Two-dimensional H⁻ in a trap, odd under reflection: a lower bound from the local energy, built term by term

Electrons 1 and 2 move in the xy plane around a fixed nucleus of charge 1. Their distances from it are a and b, and from each other u, and ∇ acts on the coordinates of both. A harmonic trap of frequency 0.06 pulls both towards the nucleus. E is the lowest level with orbital angular momentum 0 whose spatial wave function is odd under y → −y. In atomic units
  H = −∇²/2 + V, with V = −1/a − 1/b + 1/u + 9a²/5000 + 9b²/5000.
A large variational calculation gives E ≈ −0.150924 (computed). The task is to prove a lower bound without a basis set.

The configurations are |a − b| ≤ u ≤ a + b. The cosines of the triangle's angles at 1, 2 and the nucleus are c₁ = (a² + u² − b²)/(2au), c₂ = (b² + u² − a²)/(2bu) and c = (a² + b² − u²)/(2ab). The Cartesian coordinates x₁, y₁, x₂, y₂ are measured from the nucleus. The lowest state is unique and has no nodes beyond those that its symmetry forces, so it is χ times a function of a, b and u that is symmetric in a and b, where χ = x₁y₂ − y₁x₂. As ∇²χ = 0, ∇²(χf) = χΔf, where Δf = ∇²f + 2∇χ·∇f/χ. Then
  |∇a|² = 1, |∇b|² = 1, |∇u|² = 2, ∇a·∇b = 0, ∇a·∇u = c₁, ∇b·∇u = c₂, Δa = 3/a, Δb = 3/b, Δu = 6/u.

The local energy of φ = χ exp(−S) is
  W = Hφ/φ = V + ΔS/2 − |∇S|²/2.
For any state ψ of this form, integration by parts gives ⟨ψ|H − W|ψ⟩ = ∫|∇ψ − ψ∇φ/φ|²/2 ≥ 0, so E ≥ inf W (Barta's inequality). Here S must be finite inside the region. It may have cusps, but no kink across a surface, which would add a delta function to W. W is concave in the coefficients of S, so optimizing them is a convex problem with one constraint for each configuration, and only a few constraints are active. Adding a multiple of f to S changes W at the rate Δf/2 − ∇S·∇f. It can raise the best bound by at most its coefficient times the sum of these rates, weighted by the active constraints' Lagrange multipliers. Limits are for ε → 0⁺. Where W diverges, the constraint is that its leading coefficient is not negative, and the rates are those of that coefficient. The rates use the printed coefficients. Multipliers and optimized values are only computed. The multipliers add up to 1, apart from those where W diverges, and negligible ones are left out. “Proved” means that W ≥ the bound, with its denominators cleared, was verified rigorously for all configurations by Bernstein subdivision. Proved bounds are rounded down, and the gaps and their percentages come from the bounds and E as printed.

Start with S = α(a + b) + βu + γ(a² + b²), for which
  W = (3α − 2)/(2a) + (3α − 2)/(2b) + (3β + 1)/u + 8γ − β² + 9a²/5000 + 9b²/5000 − (α + 2γa)²/2 − (α + 2γb)²/2 − βc₁(α + 2γa) − βc₂(α + 2γb).
With γ = −0.009, β = −0.07 and α = 0.7, E ≥ −0.209 is proved, which leaves a gap of 0.058 to the computed E.
At the optimum, the active constraints are:
  (1) a = 3.4, b = 3.4, u = 6.8 (in line on opposite sides of the nucleus): multiplier 0.54
  (2) a = 6.2, b = 1.1, u = 5.1 (in line on the same side of the nucleus): multiplier 0.46
Constraint (1) lies on a = 0.5u, b = 0.5u, where
  W = 3(2α + β − 1)/u + 8γ + 9u²/10000 − (α + β + γu)².

Each new term comes from a scan of simple ones, with constants sized from the variational wave function. Every candidate in turn is added, with all the coefficients roughly optimized, and one is picked by how much of the gap it closes, with a penalty for a long Δf. The other candidates shown are sampled afterwards, favouring those that gain, but leaving out any that beat it or nearly tie. Pairs of the candidates shown are tried too, though some may be skipped. A pair is kept only if it looks clearly better than those tried that include the term picked and have no tiny coefficient. The search also tries dropping a term that it added earlier, or changing any constant in it. These tries are reported only when they are adopted.

Round 1. About 110 candidates are tried for a term δf, including these:
  f = u/(20 + a + b), Δf = 6/(u(20 + a + b)) − 2(c₁ + c₂)/(20 + a + b)² − 3u/(a(20 + a + b)²) − 3u/(b(20 + a + b)²) + 4u/(20 + a + b)³.
  f = u²/(20 + a + b), Δf = 16/(20 + a + b) − 3u²/(a(20 + a + b)²) − 3u²/(b(20 + a + b)²) − 4u(c₁ + c₂)/(20 + a + b)² + 4u²/(20 + a + b)³.
  f = b²/(30 + a + u)² + a²/(30 + b + u)².
  f = u²/(10 + a + b), Δf = 16/(10 + a + b) − 3u²/(a(10 + a + b)²) − 3u²/(b(10 + a + b)²) − 4u(c₁ + c₂)/(10 + a + b)² + 4u²/(10 + a + b)³.
  f = a²/(30 + a + b + u) + b²/(30 + a + b + u).
  f = a²/(10 + a + b + u) + b²/(10 + a + b + u).
With all the coefficients optimized again:
  f | rates at (1), (2) | weighted sum | best δ | bound
  u/(20 + a + b) | −0.0256, 0.0282 | −0.00085 | −3.6 | −0.207
  u²/(20 + a + b) | −0.295, 0.370 | 0.011 | no gain (meaning under about 1% of what is left to gain)
  b²/(30 + a + u)² + a²/(30 + b + u)² | 0.00046, −0.0032 | −0.0012 | −44 | −0.177
  u²/(10 + a + b) | −0.48, 0.58 | 0.0076 | no gain
  a²/(30 + a + b + u) + b²/(30 + a + b + u) | 0.0056, −0.039 | −0.015 | −1.8 | −0.182
  a²/(10 + a + b + u) + b²/(10 + a + b + u) | 0.016, −0.13 | −0.051 | −0.83 | −0.170
Keep a²/(10 + a + b + u) + b²/(10 + a + b + u), so that S = α(a + b) + βu + γ(a² + b²) + δ(a²/(10 + a + b + u) + b²/(10 + a + b + u)).
With δ = −0.8, γ = 0.022, β = −0.13 and α = 0.68, E ≥ −0.1712 is proved, which leaves a gap of 0.020.
At the optimum, the active constraints are:
  (1) a = 2.8, b = 2.8, u = 5 (126° apart as seen from the nucleus): multiplier 0.54
  (2) a = 4.6, b = 1, u = 3.6 (in line on the same side of the nucleus): multiplier 0.26
  (3) a = 6.33, b = 6.33, u = 10.3 (109° apart as seen from the nucleus): multiplier 0.2

Round 2. About 100 candidates are tried for a term ηf, including these:
  f = ab, Δf = 3a/b + 3b/a.
  f = ln(30 + a² + b²), Δf = 16/(30 + a² + b²) − 4a²/(30 + a² + b²)² − 4b²/(30 + a² + b²)².
  f = au/(a + b + u) + bu/(a + b + u), Δf = (6a³b − 2a³u + 12a²b² − 2a²bu + 2a²u² + 6ab³ − 2ab²u + 3au³ − 2b³u + 2b²u² + 3bu³)/(abu(a + b + u)²).
  f = (a − u)²/(10 + a + u)² + (b − u)²/(10 + b + u)².
  f = ab/(5 + a + b + u), Δf = 3a/(b(5 + a + b + u)) + 3b/(a(5 + a + b + u)) − a(5 + 2c₂)/(5 + a + b + u)² − 6ab/(u(5 + a + b + u)²) − b(5 + 2c₁)/(5 + a + b + u)² + 4ab(2 + c₁ + c₂)/(5 + a + b + u)³.
  f = (a − u)²/(10 + a + u)³ + (b − u)²/(10 + b + u)³.
With all the coefficients optimized again:
  f | rates at (1), (2), (3) | weighted sum | best η | bound
  ab | 0.057, 3.2, −5.3 | −0.20 | no gain
  ln(30 + a² + b²) | 0.031, 0.025, −0.091 | 0.0050 | 0.27 | −0.1694
  au/(a + b + u) + bu/(a + b + u) | −0.089, 0.40, −0.40 | −0.024 | −0.076 | −0.1693
  (a − u)²/(10 + a + u)² + (b − u)²/(10 + b + u)² | −0.0016, 0.018, −0.000014 | 0.0038 | 2.1 | −0.1642
  ab/(5 + a + b + u) | −0.015, 0.18, −0.12 | 0.015 | 0.071 | −0.1694
  (a − u)²/(10 + a + u)³ + (b − u)²/(10 + b + u)³ | −0.000074, 0.00096, 0.000072 | 0.00022 | 29 | −0.1647
Keep (a − u)²/(10 + a + u)² + (b − u)²/(10 + b + u)², so that S = α(a + b) + βu + γ(a² + b²) + δ(a²/(10 + a + b + u) + b²/(10 + a + b + u)) + η((a − u)²/(10 + a + u)² + (b − u)²/(10 + b + u)²).
With η = 2.1, δ = −0.9, γ = 0.0228, β = −0.19 and α = 0.737, E ≥ −0.1646 is proved, which leaves a gap of 0.014.
At the optimum, the active constraints are:
  (1) a = 2.7, b = 2.7, u = 5.4 (in line on opposite sides of the nucleus): multiplier 0.57
  (2) a = 5.06, b = 1.22, u = 3.84 (in line on the same side of the nucleus): multiplier 0.31
  (3) a = 7.89, b = 7.89, u = 11.4 (93° apart as seen from the nucleus): multiplier 0.12
  (4) a = 5 + ε, b = 5, u = ε (electrons 1 and 2 together): εW → 3β − 3δ/8 − 16η/45 + 1, multiplier 0.0044

Round 3. About 100 candidates are tried for a term ζf, including these:
  f = ln(30 + a² + b²).
  f = (a − u)²/(10 + a + u)³ + (b − u)²/(10 + b + u)³.
  f = au + bu, Δf = 6a/u + 3u/a + 6b/u + 3u/b + 2c₁ + 2c₂.
  f = b²/(10 + a + u)² + a²/(10 + b + u)².
  f = (a − b)²/(5 + u)², Δf = 6(a − b)/(a(5 + u)²) − 6(a − b)/(b(5 + u)²) + 4/(5 + u)² − 12(a − b)²/(u(5 + u)³) + 8(a − b)(c₂ − c₁)/(5 + u)³ + 12(a − b)²/(5 + u)⁴.
With all the coefficients optimized again:
  f | rates at (1), (2), (3), (4) | weighted sum | best ζ | bound
  ln(30 + a² + b²) | 0.040, 0.0039, −0.11, 0 | 0.011 | 0.53 | −0.1610
  (a − u)²/(10 + a + u)³ + (b − u)²/(10 + b + u)³ | −0.000501, 0.00133, 0.000125, −0.0267 | 0.000024 | 9.3 | −0.1641
  au + bu | −0.151, 7.80, −21.7, 30 | −0.14 | no gain
  b²/(10 + a + u)² + a²/(10 + b + u)² | 0.0079, −0.025, −0.0045, −0.089 | −0.0042 | −2.5 | −0.1588
  (a − b)²/(5 + u)² | 0.018, −0.11, 0.0074, 0 | −0.023 | −0.26 | −0.1601
Some of their pairs, including the one that looked best, as ζf + κg:
  f | g | best ζ, κ | bound
  au + bu | (a − b)²/(5 + u)² | 0.0040, −0.59 | −0.1564
  ln(30 + a² + b²) | (a − u)²/(10 + a + u)³ + (b − u)²/(10 + b + u)³ | 0.53, 9.2 | −0.1602
  (a − u)²/(10 + a + u)³ + (b − u)²/(10 + b + u)³ | b²/(10 + a + u)² + a²/(10 + b + u)² | −14, −3.4 | −0.1584
  au + bu | b²/(10 + a + u)² + a²/(10 + b + u)² | 0.0011, −2.9 | −0.1582
Keep au + bu and (a − b)²/(5 + u)², so that S = α(a + b) + βu + γ(a² + b²) + δ(a²/(10 + a + b + u) + b²/(10 + a + b + u)) + η((a − u)²/(10 + a + u)² + (b − u)²/(10 + b + u)²) + ζ(au + bu) + κ(a − b)²/(5 + u)².
With κ = −0.6, ζ = 0.004, η = 1.9, δ = −0.55, γ = 0.0157, β = −0.2141 and α = 0.6667, E ≥ −0.1567 is proved, which leaves a gap of 0.0058.
At the optimum, the active constraints are:
  (1) a = 4.98, b = 1.91, u = 5.07 (82° apart as seen from the nucleus): multiplier 0.722
  (2) a = 1.95, b = 1.75, u = 3.7 (in line on opposite sides of the nucleus): multiplier 0.15
  (3) a = 6.67, b = 6.67, u = 11.4 (117° apart as seen from the nucleus): multiplier 0.12
  (4) a = 5.1, b = 4.5, u = 0.6 (in line on the same side of the nucleus): multiplier 0.008
  (5) a = ε + ε², b = ε², u = ε (both at the nucleus, in line on the same side of the nucleus): ε²W → 3α/2 − 1, multiplier 0.014
  (6) a = 5 + ε, b = ε, u = 5 (electron 2 at the nucleus, in line on the same side of the nucleus): εW → 3α/2 − 3δ/32 + 15ζ/2 − 4η/45 − 3κ/20 − 1, multiplier 0.011

Round 4. About 80 candidates are tried for a term νf, including these:
  f = (a − b)²/(2 + u), Δf = 6(a − b)/(a(2 + u)) − 6(a − b)/(b(2 + u)) + 4/(2 + u) − 6(a − b)²/(u(2 + u)²) + 4(a − b)(c₂ − c₁)/(2 + u)² + 4(a − b)²/(2 + u)³.
  f = u²/(10 + a + b).
  f = ln(5 + u), Δf = 6/(u(5 + u)) − 2/(5 + u)².
  f = (a − b)²/(20 + u)², Δf = 6(a − b)/(a(20 + u)²) − 6(a − b)/(b(20 + u)²) + 4/(20 + u)² − 12(a − b)²/(u(20 + u)³) + 8(a − b)(c₂ − c₁)/(20 + u)³ + 12(a − b)²/(20 + u)⁴.
  f = ln(10 + a² + b²), Δf = 16/(10 + a² + b²) − 4a²/(10 + a² + b²)² − 4b²/(10 + a² + b²)².
With all the coefficients optimized again:
  f | rates at (1), (2), (3), (4), (5), (6) | weighted sum | best ν | bound
  (a − b)²/(2 + u) | −0.0530, 0.346, 0.149, 0.425, 0, −2.14 | 0.011 | 0.016 | −0.1563
  u²/(10 + a + b) | 0.15, −0.039, −0.55, 0.45, 0, −0.17 | 0.038 | 0.040 | −0.1555
  ln(5 + u) | 0.00046, −0.027, −0.053, 0.97, 0, 0 | −0.0023 | −0.56 | −0.1554
  (a − b)²/(20 + u)² | −0.00054, 0.0035, 0.0020, 0.0054, 0, −0.024 | 0.00015 | no gain
  ln(10 + a² + b²) | −0.021, 0.22, −0.11, −0.11, 0, 0 | 0.0038 | no gain
Keep ln(5 + u), so that S = α(a + b) + βu + γ(a² + b²) + δ(a²/(10 + a + b + u) + b²/(10 + a + b + u)) + η((a − u)²/(10 + a + u)² + (b − u)²/(10 + b + u)²) + ζ(au + bu) + κ(a − b)²/(5 + u)² + ν ln(5 + u).
With ν = −0.5, κ = −0.54, ζ = 0.0005, η = 1.5, δ = −0.6, γ = 0.0193, β = −0.1333 and α = 0.6673, E ≥ −0.1556 is proved, which leaves a gap of 0.0047.
At the optimum, the active constraints are:
  (1) a = 5.59, b = 2.06, u = 5.94 (89° apart as seen from the nucleus): multiplier 0.564
  (2) a = 2, b = 1.9, u = 3.9 (in line on opposite sides of the nucleus): multiplier 0.21
  (3) a = 5.8, b = 5.8, u = 9.1 (103° apart as seen from the nucleus): multiplier 0.14
  (4) a = 3.7, b = 1.4, u = 2.3 (in line on the same side of the nucleus): multiplier 0.08
  (5) a = 5.6, b = 4.9, u = 0.7 (in line on the same side of the nucleus): multiplier 0.006
  (6) a = ε + ε², b = ε², u = ε (both at the nucleus, in line on the same side of the nucleus): ε²W → 3α/2 − 1, multiplier 0.031

Round 5. The term au + bu now adds little, as the others alone can reach −0.1554.
Drop it, so that S = α(a + b) + βu + γ(a² + b²) + δ(a²/(10 + a + b + u) + b²/(10 + a + b + u)) + η((a − u)²/(10 + a + u)² + (b − u)²/(10 + b + u)²) + κ(a − b)²/(5 + u)² + ν ln(5 + u).
With ν = −0.56, κ = −0.53, η = 1.45, δ = −0.61, γ = 0.02, β = −0.1232 and α = 0.667, E ≥ −0.1556 is proved, which leaves a gap of 0.0047.
At the optimum, the active constraints are:
  (1) a = 5.59, b = 2.06, u = 5.94 (89° apart as seen from the nucleus): multiplier 0.564
  (2) a = 2, b = 1.9, u = 3.9 (in line on opposite sides of the nucleus): multiplier 0.21
  (3) a = 5.8, b = 5.8, u = 9.1 (103° apart as seen from the nucleus): multiplier 0.14
  (4) a = 3.7, b = 1.4, u = 2.3 (in line on the same side of the nucleus): multiplier 0.08
  (5) a = 5.6, b = 4.9, u = 0.7 (in line on the same side of the nucleus): multiplier 0.006
  (6) a = ε + ε², b = ε², u = ε (both at the nucleus, in line on the same side of the nucleus): ε²W → 3α/2 − 1, multiplier 0.031

Round 6. About 70 candidates are tried for a term ζf, including these:
  f = (b − u)/(3 + a) + (a − u)/(3 + b), Δf = 3/(b(3 + a)) − 6/(u(3 + a)) − 3(b − u)/(a(3 + a)²) + 2c₁/(3 + a)² + 2(b − u)/(3 + a)³ + 3/(a(3 + b)) − 6/(u(3 + b)) − 3(a − u)/(b(3 + b)²) + 2c₂/(3 + b)² + 2(a − u)/(3 + b)³.
  f = b²/(a + u) + a²/(b + u), Δf = 8/(a + u) − 3b²/(a(a + u)²) − 6b²/(u(a + u)²) − 4bc₂/(a + u)² + 2b²(3 + 2c₁)/(a + u)³ + 8/(b + u) − 3a²/(b(b + u)²) − 6a²/(u(b + u)²) − 4ac₁/(b + u)² + 2a²(3 + 2c₂)/(b + u)³.
  f = ab/(2 + a + b), Δf = 3a/(b(2 + a + b)) + 3b/(a(2 + a + b)) − 5a/(2 + a + b)² − 5b/(2 + a + b)² + 4ab/(2 + a + b)³.
  f = ln(2 + a + b), Δf = 3/(a(2 + a + b)) + 3/(b(2 + a + b)) − 2/(2 + a + b)².
  f = b²/(10 + a + u)² + a²/(10 + b + u)².
  f = au + bu.
  f = ab/(20 + a + b), Δf = 3a/(b(20 + a + b)) + 3b/(a(20 + a + b)) − 5a/(20 + a + b)² − 5b/(20 + a + b)² + 4ab/(20 + a + b)³.
With all the coefficients optimized again:
  f | rates at (1), (2), (3), (4), (5), (6) | weighted sum | best ζ | bound
  (b − u)/(3 + a) + (a − u)/(3 + b) | −0.0023, 0.29, 0.028, −0.66, −1.2, 0.5 | 0.019 | 0.076 | −0.1546
  b²/(a + u) + a²/(b + u) | −0.024, 0.68, −0.14, −1.7, −7.5, −1.5 | −0.12 | −0.013 | −0.1547
  ab/(2 + a + b) | −0.038, 0.059, −0.21, 0.023, −0.25, 0 | −0.038 | −0.071 | −0.1544
  ln(2 + a + b) | −0.027, 0.073, −0.059, 0.013, −0.070, 0.75 | 0.016 | 0.088 | −0.1547
  b²/(10 + a + u)² + a²/(10 + b + u)² | −0.0024, 0.015, −0.0022, −0.014, −0.14, 0 | −0.00047 | −0.45 | −0.1552
  au + bu | −0.425, 3.69, −11.7, 9.47, 50.8, 0 | −0.040 | no gain
  ab/(20 + a + b) | −0.0069, 0.039, −0.12, 0.024, −0.13, 0 | −0.011 | −0.060 | −0.1550
Keep ab/(2 + a + b), so that S = α(a + b) + βu + γ(a² + b²) + δ(a²/(10 + a + b + u) + b²/(10 + a + b + u)) + η((a − u)²/(10 + a + u)² + (b − u)²/(10 + b + u)²) + κ(a − b)²/(5 + u)² + ν ln(5 + u) + ζab/(2 + a + b).
With ζ = −0.07, ν = −0.7, κ = −0.77, η = 1.2, δ = −0.61, γ = 0.0199, β = −0.1082 and α = 0.68, E ≥ −0.1546 is proved, which leaves a gap of 0.0037.

So far, S = 0.68(a + b) − 0.1082u + 0.0199(a² + b²) − 0.61(a²/(10 + a + b + u) + b²/(10 + a + b + u)) + 1.2((a − u)²/(10 + a + u)² + (b − u)²/(10 + b + u)²) − 0.77(a − b)²/(5 + u)² − 0.7 ln(5 + u) − 0.07ab/(2 + a + b)
gives E ≥ −0.1546. The gap is 6.3% of the first one. Optimized, all the terms give −0.1544, and leaving out one that was added earlier would give:
  without a²/(10 + a + b + u) + b²/(10 + a + b + u): −0.175
  without (a − u)²/(10 + a + u)² + (b − u)²/(10 + b + u)²: −0.1594
  without (a − b)²/(5 + u)²: −0.1629
  without ln(5 + u): −0.1584

The search went further. Those steps are left out, as each gained little or was not proved, but they did lead to a better bound. The best one proved is E ≥ −0.1543, which leaves a gap of 0.0034, and comes from
  S = 0.667(a + b) − 0.0908u + 0.0188(a² + b²) − 0.55(a²/(10 + a + b + u) + b²/(10 + a + b + u)) + 1.26((a − u)²/(10 + a + u)² + (b − u)²/(10 + b + u)²) − 0.75(a − b)²/(5 + u)² − 0.76 ln(5 + u) − 0.04ab/(2 + a + b) − 0.06 ln(30 + u²).